One electron in F₂H₄²¹⁺, with neighbouring nuclei 0.5 bohr apart

Nuclei of charges 9, 9, 1, 1, 1 and 1 are fixed at the corners ±x, ±y and ±z of a regular octahedron of edge 0.5 bohr. In atomic units and in the continuum, an electron has h = −∇²/2 − Σ Zₖ/rₖ. Bound its lowest level E.

Final and intermediate bounds are rounded outwards (lower ones down, upper ones up), with their coefficients rounded in the safe direction and distances between nuclei down. Gaps come from the printed bounds.

1. The united atom. With kinetic shares 9/22, 9/22, 1/22, 1/22, 1/22, 1/22, h is an average of atoms of charge 22, so E ≥ −22²/2 = −242.

2. One function on each nucleus. With K = (κ² − ∇²)/2, each 1/rₖ is K/κ on e^(−κrₖ) and at most K/(2κ) on its K-orthogonal complement (Coulomb Sturmians). In K's inner product their normalized overlap is S = (1 + κd)e^(−κd) at distance d. So h's nth level is at least −κ²/2 if Σ Zₖ + λₙ ≤ 2κ, where λₙ is the nth largest eigenvalue of SₖₗZₗ.
At κ = 15.6, S is at most 0.0037 (d = 0.5) and 0.0002 (d = 0.5√2), and λ₁ is at most the largest row sum with the weights 1, 1, 0.01, 0.01, 0.01, 0.01:
nuclei 1 and 2: 9 + 0.04·0.0037 + 9·0.0002 ≤ 9.002
nuclei 3, 4, 5 and 6: 1 + (18.02·0.0037 + 0.01·0.0002)/0.01 ≤ 7.668
As 22 + 9.002 ≤ 2·15.6, E ≥ −15.6²/2 = −121.68.

3. A ball around each nucleus. For any vector field F, −∇² ≥ div F − F². Take F outward, of size Z(1 − x²) with x = r/a, in disjoint balls of radius a, and zero outside. In a ball that leaves the potential −W, with W ≤ Z²(1 − x²)²/2 + 2Zx/a + Σ Zₖ/(dₖ − ax), summed over the other nuclei at distances dₖ. That sum is convex, so it lies below its chord. The resulting quartic is convex for x ≥ 0.6, and below that x² − x⁴/2 ≥ 0.82x². Outside the balls the attraction is harmonic, so it peaks on a surface, where it's below W. Hence E ≥ −max W.
Nuclei 1 and 2, a = 0.325: the chord runs from 4/0.5 + 9/0.7071 ≤ 20.73 to 4/0.175 + 9/0.3821 ≤ 46.42, so
W ≤ 61.23 + 81.08x − 81x² + 81x⁴/2 ≤ max(61.23 + 0.6·81.08 − 0.36·66.42, 101.81) = 101.81.
Nuclei 3, 4, 5 and 6, a = 0.175: the chord runs from 20/0.5 + 1/0.7071 ≤ 41.42 to 20/0.325 + 1/0.5321 ≤ 63.42, so
W ≤ 41.92 + 33.43x − x² + x⁴/2 ≤ max(41.92 + 0.6·33.43 − 0.36·0.82, 74.85) = 74.85.
So E ≥ −101.81.

4. A trial state. Put e^(−s) at nucleus 1, with s = 9r. Its kinetic energy is (1/2)·9², and its potential is 9·v(s), with v = 1/s − (1/s + 1)e^(−2s).
Charge 9 at the centre: v = 1.
Charge 4 at distance 0.5: s = 4.5 and v ≥ 0.22207.
Charge 9 at distance 0.5√2: s ≤ 6.3640 and v ≥ 0.15713.
So E ≤ (1/2)·9² − 9·(9 + 4·0.22207 + 9·0.15713) ≤ −61.22.

Result: −101.81 ≤ E ≤ −61.22. Relative to the trial state's total binding, 61.22, the gaps are 295% (united atom), 98.8% (Sturmians) and 66.3% (balls). The nuclei repel by 76/0.5 + 83/(0.5√2) ≥ 269.37, so the total is at least 167.56, above the −81/2 of separated nuclei.

Second case. Nuclei of charges 9, 9, 1, 1, 1 and 1 are fixed at the corners ±x, ±y and ±z of a regular octahedron of edge 1.65 bohr.

1. The united atom. As in the last case.

2. A ball around each nucleus.
Nuclei 1 and 2, a = 1.0725: the chord runs from 4/1.65 + 9/2.333 ≤ 6.282 to 4/0.5775 + 9/1.2605 ≤ 14.07, so
W ≤ 46.782 + 24.58x − 81x² + 81x⁴/2 ≤ max(46.782 + 24.58²/(4·66.42), 30.862) ≤ 49.06.
Nuclei 3, 4, 5 and 6, a = 0.5775: the chord runs from 20/1.65 + 1/2.333 ≤ 12.55 to 20/1.0725 + 1/1.7555 ≤ 19.22, so
W ≤ 13.05 + 10.14x − x² + x⁴/2 ≤ max(13.05 + 0.6·10.14 − 0.36·0.82, 22.69) = 22.69.
So E ≥ −49.06.

3. A trial state. Put e^(−s) at nucleus 1, with s = 9r. Its kinetic energy is (1/2)·9², and its potential is 9·v(s), with v = 1/s − (1/s + 1)e^(−2s).
Charge 9 at the centre: v = 1.
Charge 4 at distance 1.65: s = 14.85 and v ≥ 0.067340.
Charge 9 at distance 1.65√2: s ≤ 21.002 and v ≥ 0.047614.
So E ≤ (1/2)·9² − 9·(9 + 4·0.067340 + 9·0.047614) ≤ −46.78.

Result: −49.06 ≤ E ≤ −46.78. Relative to the trial state's total binding, 46.78, the gaps are 417% (united atom) and 4.9% (balls). The nuclei repel by 76/1.65 + 83/(1.65√2) ≥ 81.63, so the total is at least 32.57, above the −81/2 of separated nuclei.

Third case. Nuclei of charges 9, 9, 1, 1, 1 and 1 are fixed at the corners ±x, ±y and ±z of a regular octahedron of edge 3 bohr.

1. The united atom. As in the last case.

2. A ball around each nucleus.
Nuclei 1 and 2, a = 1.8: the chord runs from 4/3 + 9/4.242 ≤ 3.455 to 4/1.2 + 9/2.442 ≤ 7.019, so
W ≤ 43.955 + 13.57x − 81x² + 81x⁴/2 ≤ max(43.955 + 13.57²/(4·66.42), 17.025) ≤ 44.65.
Nuclei 3, 4, 5 and 6, a = 1.2: the chord runs from 20/3 + 1/4.242 ≤ 6.903 to 20/1.8 + 1/3.042 ≤ 11.44, so
W ≤ 7.403 + 6.204x − x² + x⁴/2 ≤ max(7.403 + 0.6·6.204 − 0.36·0.82, 13.107) ≤ 13.11.
So E ≥ −44.65.

3. A trial state. Put e^(−s) at nucleus 1, with s = 9r. Its kinetic energy is (1/2)·9², and its potential is 9·v(s), with v = 1/s − (1/s + 1)e^(−2s).
Charge 9 at the centre: v = 1.
Charge 4 at distance 3: s = 27 and v ≥ 0.037037.
Charge 9 at distance 3√2: s ≤ 38.184 and v ≥ 0.026188.
So E ≤ (1/2)·9² − 9·(9 + 4·0.037037 + 9·0.026188) ≤ −43.95.

Result: −44.65 ≤ E ≤ −43.95. Relative to the trial state's total binding, 43.95, the gaps are 451% (united atom) and 1.6% (balls). The nuclei repel by 76/3 + 83/(3√2) ≥ 44.89, so the total is at least 0.24, above the −81/2 of separated nuclei.